Two qubits with XY exchange, and two modes with bond and transverse coupling

With Pauli matrices X, Y, Z and untruncated oscillators a and b, in units of a's quantum,
H = 0.5(Z₁ + Z₂) − 0.25(X₁X₂ + Y₁Y₂) + a†a + 0.5b†b + 0.25(X₁X₂ + Y₁Y₂)(a + a†) + (0.4X₁ + 0.2X₂)(b + b†).
Bound the ground energy E from below, by sums of squares and by constraints on the ground state's moments.

Bounds are rounded outwards (lower ones down, upper ones up). Gaps and percentages come from the printed numbers, unless stated otherwise.

H is real and commutes with Z₁Z₂(−1)^(b†b). A Ritz state with up to 12 quanta gives E ≤ −1.35064989, which is S ≈ 0.351 below the uncoupled level at −1.000. Dropping the squares A†A with A = 0.25(X₁X₂ + Y₁Y₂) + a and 0.5A†A with A = 0.8X₁ + 0.4X₂ + b leaves −0.525 + 0.5(Z₁ + Z₂) − 0.57X₁X₂ − 0.25Y₁Y₂ + 0.125Z₁Z₂, so E ≥ −1.4700, a gap of 0.34 S.

Any other squares A†A may be dropped too, if what remains acts on the qubits alone. Letting A combine a, a†, b, b† and qubit operators of the same symmetry gives −1.3958, closing 62% of that gap. Further terms in A, the best pair first, with the runners-up in brackets:
iZ₁Y₂b and iZ₁Y₂b†: −1.3679, 86% closed (in their place, the pair with iZ₁Y₂a would reach about −1.3679 and that with iY₁Z₂b −1.3704).
iY₁Z₂b and iY₁Z₂b†: −1.3634, 89% closed (in their place, the pair with iY₁b would reach about −1.3637 and that with iX₁Y₂a −1.3637).
iY₂b and iY₂b†: −1.3581, 94% closed (in their place, the pair with iY₁X₂a would reach about −1.3581 and that with X₁Z₂b −1.3584).
Z₁a and Z₁a†: −1.3550, 96% closed (in their place, the pair with iY₁X₂a would reach about −1.3550 and that with X₁Z₂b −1.3550).
iY₁b and iY₁b†: −1.3537, 97% closed (in their place, the pair with X₁b would reach about −1.3541 and that with Z₁X₂b −1.3541).

Allowing every A that is linear in the oscillators is the same as minimizing ⟨H⟩ over moments of degree 2 with all ⟨A†A⟩ ≥ 0, and gives −1.3519. An eigenstate also has ⟨[H, O]⟩ = 0, which that optimum violates. Of the most violated cases, these four gain most, with shares from unrounded bounds:
[H, X₁b] = −0.4 − 0.2X₁X₂ − 0.5X₁b + iY₁b + 0.5iZ₁Y₂b − 0.5i(Z₁Y₂ab + Z₁Y₂a†b) has the mean 0.0063. Imposed alone, it closes 3.4% of what is left.
[H, X₁X₂b²] = −0.4X₁b − 0.8X₂b − X₁X₂b² + i(X₁Y₂b² + Y₁X₂b²) has the mean 0.022. Imposed alone, it closes 2.4% of what is left.
[H, X₂b] = −0.2 − 0.4X₁X₂ − 0.5X₂b + iY₂b + 0.5iY₁Z₂b − 0.5i(Y₁Z₂ab + Y₁Z₂a†b) has the mean 0.0056. Imposed alone, it closes 2.3% of what is left.
[H, X₁X₂a] = −0.25 + 0.25Z₁Z₂ − X₁X₂a + i(X₁Y₂a + Y₁X₂a) has the mean 0.0075. Imposed alone, it closes 2.2% of what is left.
A ground state has ⟨O†[H, O]⟩ ≥ 0 as well, since O cannot lower its energy. The cases that limit the fourth moments are
O = a²: ⟨0.5(X₁X₂a†²a + Y₁Y₂a†²a) + 2a†²a²⟩ ≤ 0.
O = ab: ⟨0.4X₁a†b†a + 0.2X₂a†b†a + 0.25(X₁X₂a†b†b + Y₁Y₂a†b†b) + 1.5a†b†ab⟩ ≤ 0.
O = b²: ⟨0.8X₁b†²b + 0.4X₂b†²b + b†²b²⟩ ≤ 0.

In the table O runs over the products whose commutator fits the degree, and ⟨Oᵢ†[H, Oⱼ]⟩ is a positive matrix.
constraints | moments | lower bound | gap/S | time
degree 2: squares | 65 | −1.3519 | 0.0036 | 20 ms
and [H, O] | 65 | −1.35143 | 0.0022 | 20 ms
and O†[H, O] | 65 | −1.35143 | 0.0022 | 50 ms
degree 4: squares alone | 291 | −1.3519 | 0.0036 | 0.4 s
and O†[H, O] for O = a², ab, b² | 291 | −1.35084 | 5.4e-4 | 0.3 s
and [H, O] | 291 | −1.350692 | 1.2e-4 | 0.3 s
and O†[H, O] | 291 | −1.35064992 | 8.5e-8 | 0.9 s
Squares of degree 4 alone gain nothing, as their quartic terms cannot cancel. The solver's residuals are bounded with the ground state's ‖aᵏψ‖ ≤ 0.5ᵏ and ‖bᵏψ‖ ≤ 1.2ᵏ, which follow from taking those powers for O. Maximizing ⟨H⟩ under the last row's constraints gives E ≤ −1.3464 with no trial state.

With ⟨H⟩ held below the Ritz bound, the sixth row encloses these moments of the equal mixture of ground states:
moment | first row's optimum (uncertified) | proved
⟨Z₁⟩ | −0.489 | [−0.493, −0.491]
⟨Z₂⟩ | −0.622 | [−0.628, −0.625]
⟨X₁X₂⟩ | 0.616 | [0.612, 0.615]
⟨Y₁Y₂⟩ | 0.122 | [0.117, 0.119]
⟨X₁b⟩ | −0.867 | [−0.865, −0.862]
⟨X₂b⟩ | −0.781 | [−0.778, −0.776]
⟨X₁X₂a⟩ | −0.165 | [−0.1598, −0.1591]
⟨Y₁Y₂a⟩ | −0.073 | [−0.0700, −0.0694]
⟨a²⟩ | 0.059 | [0.0571, 0.0575]